Two-electron density-matrix bounds for the H₆²⁺ octahedron at 1.3 Å, (4e, 6o)

The 6 protons form an octahedron, whose edges all have the length 1.3 Å. H is the Coulomb Hamiltonian of 4 electrons in all 6 orbitals of STO-6G, taken as natural orbitals of the lowest ¹B₁g. This finite model is defined by its integrals in double precision, and its lower bounds say nothing about the continuum.

Orbitals (D2h labels; main atomic weights):
1 (ag): σ; H1/H2/H3/H4 1s 66%, H5/H6 1s 34%
2 (b₂u): nonbonding; H2/H4 1s 100%
3 (b₃u): nonbonding; H1/H3 1s 100%
4 (ag): σ*
5 (b₁u): nonbonding; H5/H6 1s 100%
6 (ag): σ*; H5/H6 1s 66%, H1/H2/H3/H4 1s 34%

The determinant Φ with occupations |220000⟩ lies at −1.5719 hartree. E is H's lowest singlet eigenvalue, in millihartree (mEh) from there, and −E will be called the correlation energy. How closely does each positivity condition bound E, and what does it forbid?

Energy bounds are rounded outwards (lower ones down, upper ones up). The gaps and percentages that follow come from the printed numbers.

⟨H⟩ is linear in the one- and two-electron density matrices (the moments), so its minimum under conditions that every state obeys is a lower bound, here certified in interval arithmetic. The minimizing moments are called the optimum. With annihilators a, occupations n = a†a and their total N, ⟨B†B⟩ ≥ 0 for any linear combination B of monomials aa (D), a†a† (Q) or a†a (G). For aaa (T1) or a†aa (T2), the three-electron terms cancel in ⟨B†B + BB†⟩ ≥ 0. The moments are spin-invariant, and obey the sum rules ⟨X(N − 4)⟩ = ⟨XS_z⟩ = 0 for X = 1 or a†a. So the 4 electrons form 3 singlet and 3 triplet pairs, and the 8 holes 10 and 18. The 102 distinct moments fill blocks of these sizes.
operators | Ag | B₁g | B₂g | B₃g | Au | B₁u | B₂u | B₃u
D, Q, spin 0 | 9 | 1 | 1 | 1 | 0 | 3 | 3 | 3
D, Q, spin 1 | 3 | 1 | 1 | 1 | 0 | 3 | 3 | 3
G, spin 0 | 12 | 2 | 2 | 2 | 0 | 6 | 6 | 6
G, spin 1 | 12 | 2 | 2 | 2 | 0 | 6 | 6 | 6
T1, spin 1/2 | 17 | 6 | 6 | 6 | 2 | 11 | 11 | 11
T1, spin 3/2 | 1 | 3 | 3 | 3 | 1 | 3 | 3 | 3
T2, spin 1/2 | 54 | 18 | 18 | 18 | 6 | 34 | 34 | 34
T2, spin 3/2 | 18 | 9 | 9 | 9 | 3 | 14 | 14 | 14

Full CI (10 ¹B₁g functions) gives a state Ψ with the leading weights |211000⟩ 0.9376, |111100⟩ 0.0497, |011020⟩ 0.0080, |011200⟩ 0.0042, |011002⟩ 0.0005 and occupations 1.925, 1.000, 1.000, 0.058, 0.016, 0.001. By symmetry Φ has no weight in it, so the correlation energy here includes a change of configuration. Another singlet has practically the same energy, so an optimum may resemble a mixture of states more than Ψ. Ψ proves E ≤ −255.374 and is numerically exact, so a lower bound's gap to that is its own slack.

In the ladder, Pauli caps each spin orbital at one electron. An eigenvalue is the least value of a condition's mean square over B with coefficients of norm 1, and the last column has those below −10⁻⁵ of the next two conditions, at each optimum.
conditions | E ≥ | gap | gap over −E | seconds | eigenvalues
D | −630 | 374.626 | 147% | 0.01 | Q −0.44, G −0.74
D+Pauli | −630 | 374.626 | 147% | 0.02 | Q −0.44, G −0.74
DQ | −372.6 | 117.226 | 46% | 0.02 | G −0.38, T1 −0.15
DG | −276.3 | 20.926 | 8.2% | 0.03 | Q −0.023, T1 −0.024
DQG | −274.16 | 18.786 | 7.4% | 0.03 | T1 −0.0024, T2 −0.013
DQG+T1 | −273.71 | 18.336 | 7.2% | 0.05 | T2 −0.010
DQG+T2 | −256.611 | 1.237 | 0.48% | 0.1 | –
DQG+T1+T2 | −256.611 | 1.237 | 0.48% | 0.1 | –

The D+Pauli optimum violates Q, for example on orbitals 1 [σ] and 5 [nonbonding]. Take B₁ = a†₅↑a†₅↓ and B₂ = a†₁↑a†₁↓.
rounded mean of | Ψ | D+Pauli
B₁†B₁ = (1−n₅↑)(1−n₅↓) = 1 − n₅↑ − n₅↓ + n₅↑n₅↓ | 0.992 | 0.835
B₂†B₂ = (1−n₁↑)(1−n₁↓) = 1 − n₁↑ − n₁↓ + n₁↑n₁↓ | 0.013 | 0.518
B₁†B₂ = a₅↓a₅↑a†₁↑a†₁↓ = a†₁↑a†₁↓a₅↓a₅↑ | −0.086 | −0.846
In the last column the cross term's size exceeds the Cauchy–Schwarz limit √(0.835×0.518) = 0.658. For B = B₁ + B₂, ⟨B†B⟩ = 0.835 + 0.518 − 2×0.846 = −0.339, against 0.833 in Ψ. In all, Q closes 69% of the D+Pauli gap. Imposing this 2×2 block alone gives E ≥ −628, or 0.8% of the gain from Q. All of Q on these 2 orbitals gives E ≥ −614, or 6.2% of that gain.

The DQ optimum violates G, for example on orbital 1 [σ]. For B = a†₁↑a₁↓, B†B = (1−n₁↑)n₁↓ = n₁↓ − n₁↑n₁↓ has the mean 0.025 in Ψ, but −0.082 in that optimum. In all, G closes 84% of the DQ gap. Imposing this inequality alone gives E ≥ −369.9, or 2.7% of the gain from G.

The DG optimum violates Q, for example on orbitals 1 [σ] and 2, 3, 5 [nonbonding]. Take B₁ = a†₅↑a†₅↓, B₂ = a†₂↑a†₂↓, B₃ = a†₃↑a†₃↓ and B₄ = a†₁↑a†₁↓.
rounded mean of | Ψ | DG
B₁†B₁ = (1−n₅↑)(1−n₅↓) = 1 − n₅↑ − n₅↓ + n₅↑n₅↓ | 0.992 | 0.337
B₂†B₂ = (1−n₂↑)(1−n₂↓) = 1 − n₂↑ − n₂↓ + n₂↑n₂↓ | 0.000 | 0.337
B₃†B₃ = (1−n₃↑)(1−n₃↓) = 1 − n₃↑ − n₃↓ + n₃↑n₃↓ | 0.000 | 0.337
B₄†B₄ = (1−n₁↑)(1−n₁↓) = 1 − n₁↑ − n₁↓ + n₁↑n₁↓ | 0.013 | 0.026
B₁†B₂ = a₅↓a₅↑a†₂↑a†₂↓ = a†₂↑a†₂↓a₅↓a₅↑ | 0.000 | 0.003
B₁†B₃ = a₅↓a₅↑a†₃↑a†₃↓ = a†₃↑a†₃↓a₅↓a₅↑ | 0.000 | 0.003
B₁†B₄ = a₅↓a₅↑a†₁↑a†₁↓ = a†₁↑a†₁↓a₅↓a₅↑ | −0.086 | −0.073
B₂†B₃ = a₂↓a₂↑a†₃↑a†₃↓ = a†₃↑a†₃↓a₂↓a₂↑ | 0.000 | 0.003
B₂†B₄ = a₂↓a₂↑a†₁↑a†₁↓ = a†₁↑a†₁↓a₂↓a₂↑ | 0.000 | −0.073
B₃†B₄ = a₃↓a₃↑a†₁↑a†₁↓ = a†₁↑a†₁↓a₃↓a₃↑ | 0.000 | −0.073
For B = B₁ + B₂ + B₃ + 4B₄, the last column gives ⟨B†B⟩ = 0.337 + 0.337 + 0.337 + 16×0.026 + 2×0.003 + 2×0.003 − 8×0.073 + 2×0.003 − 8×0.073 − 8×0.073 = −0.307, against 0.512 in Ψ. In all, Q closes 10% of the DG gap. Imposing this 4×4 block alone gives E ≥ −274.94, or 64% of the gain from Q. All of Q on these 4 orbitals gives E ≥ −274.94, or 64% of that gain.

T1 closes 2.4% of the DQG gap. Its eigenvalue −0.0024 at that optimum belongs to B = 0.92 a₄↑a₁↓a₁↑ + 0.18 a₂↓a₂↑a₁↑ − 0.18 a₃↓a₃↑a₁↑ + 0.17 a₅↓a₅↑a₄↑ + 0.17 a₄↑a₂↓a₂↑ + …

The DQG optimum violates T2, for example on orbitals 1 [σ], 5 [nonbonding] and 6 [σ*]. Take B₁ = a†₁↓a₅↑a₁↑ and B₂ = a†₆↓a₆↑a₅↑ (braces are anticommutators).
rounded mean of | Ψ | DQG
{B₁†, B₁} = n₁↑(1−n₁↓)n₅↑ + (1−n₁↑)n₁↓(1−n₅↑) = n₁↓ − n₁↑n₁↓ + n₁↑n₅↑ − n₁↓n₅↑ | 0.0248 | 0.0027
{B₂†, B₂} = n₅↑n₆↑(1−n₆↓) + (1−n₅↑)(1−n₆↑)n₆↓ | 0.0001 | −0.0002
{B₁†, B₂} = −[n₅↑ + (1−n₅↑)]a†₁↑a†₆↓a₆↑a₁↓ = −a†₁↑a†₆↓a₆↑a₁↓ | 0.0000 | −0.0044
The last column's −0.0002 for B₂ is already impossible, and the cross term makes it worse. For B = B₁ + B₂, ⟨B†B + BB†⟩ = 0.0027 − 0.0002 − 2×0.0044 = −0.0063, against 0.0249 in Ψ. In all, T2 closes 93% of the DQG gap. Imposing this 2×2 block alone gives E ≥ −273.76, or 2.3% of the gain from T2. All of T2 on these 3 orbitals gives E ≥ −272.77, or 7.9% of that gain.

T2 closes 93% of the DQG+T1 gap. Its eigenvalue −0.010 at that optimum belongs to B = 0.41 n₁↓a₁↑ − 0.35 n₅↑a₁↑ − 0.35 n₂↑a₁↑ − 0.35 n₃↑a₁↑ − 0.31 a†₅↓a₅↑a₁↓ + …

The optima's moments, here and above, are uncertified. In this selection, n with no arrow counts both spins, and S is an orbital's spin.
rounded mean of | Ψ | DQG+T1+T2 | DQG+T1 | DQG | DQ
n₁ | 1.925 | 1.920 | 1.911 | 1.910 | 1.647
n₂, n₃ | 1.000 | 0.674 | 0.672 | 0.673 | 0.667
n₄ | 0.058 | 0.029 | 0.036 | 0.035 | 0.176
n₅ | 0.016 | 0.674 | 0.672 | 0.673 | 0.667
n₆ | 0.001 | 0.030 | 0.036 | 0.035 | 0.176
a†₅↑a†₅↓a₁↓a₁↑ | −0.086 | −0.032 | −0.057 | −0.060 | −0.287
a†₄↑a†₄↓a₁↓a₁↑ | −0.063 | −0.041 | −0.049 | −0.053 | 0.071
a†₆↑a†₆↓a₁↓a₁↑ | −0.022 | −0.041 | −0.049 | −0.053 | 0.072
S₂·S₃ | −0.700 | −0.235 | −0.234 | −0.235 | 0.000
S₂·S₄ | −0.025 | −0.010 | −0.015 | −0.014 | 0.019

So −256.611 ≤ E ≤ −255.374.